Two coupled potential curves

(a) A particle on the line with two internal states has H = −d²/dx² + [[V₁, C], [C, V₂]] (ħ²/2m = 1), with V₁ = 4x², V₂ = 9x² + 2 and C = x. Enclose its lowest energy E₀.
(b) As in (a), with V₂ = 9x² + 4.

Bounds are rounded outwards (lower ones down, upper ones up). Gaps and percentages come from the rounded numbers as printed.

(a) Each channel obeys −d²/dx² ≥ W′ − W² with a W of its own. So with Uᵢ = Vᵢ + Wᵢ′ − Wᵢ², H ≥ E if U₁ > E and (U₁ − E)(U₂ − E) ≥ C² everywhere.

Take W₁ = W₂ = 19x/10, and E = 15/8. Then
  U₁ − E = 39x²/100 + 1/40
  U₂ − E = 539x²/100 + 81/40
  (U₁ − E)(U₂ − E) − C² = 21021x⁴/10000 − 151x²/2000 + 81/1600 = (22801/810000)(x² − 405/302)² + 16799x⁴/8100
so E₀ ≥ 15/8 = 1.875.

Upper bound. Put exp(−a(x − bᵢ)²/2) in channel i, with overlap exp(−a(b₁ − b₂)²/4). For a = 2, b₁ = 0 and b₂ = 1, the channels' energies are 1 + 1 = 2 and 1 + 9/4 + 11 = 57/4, and their coupling is e^(−1/2)/2. So E₀ ≤ 65/8 − √((49/8)² + 1/(4e)) < 1.993.

So 1.875 ≤ E₀ ≤ 1.993, a gap of 6.0% of the height above the lower adiabatic curve's minimum (1.97). Numerically (uncertified) E₀ ≈ 1.9731. On the same scale the lower bound misses it by 5.0%, and the upper by 1.0%.

(b) Take W₁ = W₂ = 23x/12, and E = 19/10. Then
  U₁ − E = 47x²/144 + 1/60
  U₂ − E = 767x²/144 + 241/60
  (U₁ − E)(U₂ − E) − C² = 36049x⁴/20736 + 1727x²/4320 + 241/3600
so E₀ ≥ 19/10 = 1.9.

For a = 2, b₁ = 0 and b₂ = 1, the channels' energies are 1 + 1 = 2 and 1 + 9/4 + 13 = 65/4, and their coupling is e^(−1/2)/2. So E₀ ≤ 73/8 − √((57/8)² + 1/(4e)) < 1.994.

So 1.900 ≤ E₀ ≤ 1.994, a gap of 4.7% of the height above the lower adiabatic curve's minimum (1.98). Numerically (uncertified) E₀ ≈ 1.9779. On the same scale the lower bound misses it by 3.9%, and the upper by 0.81%.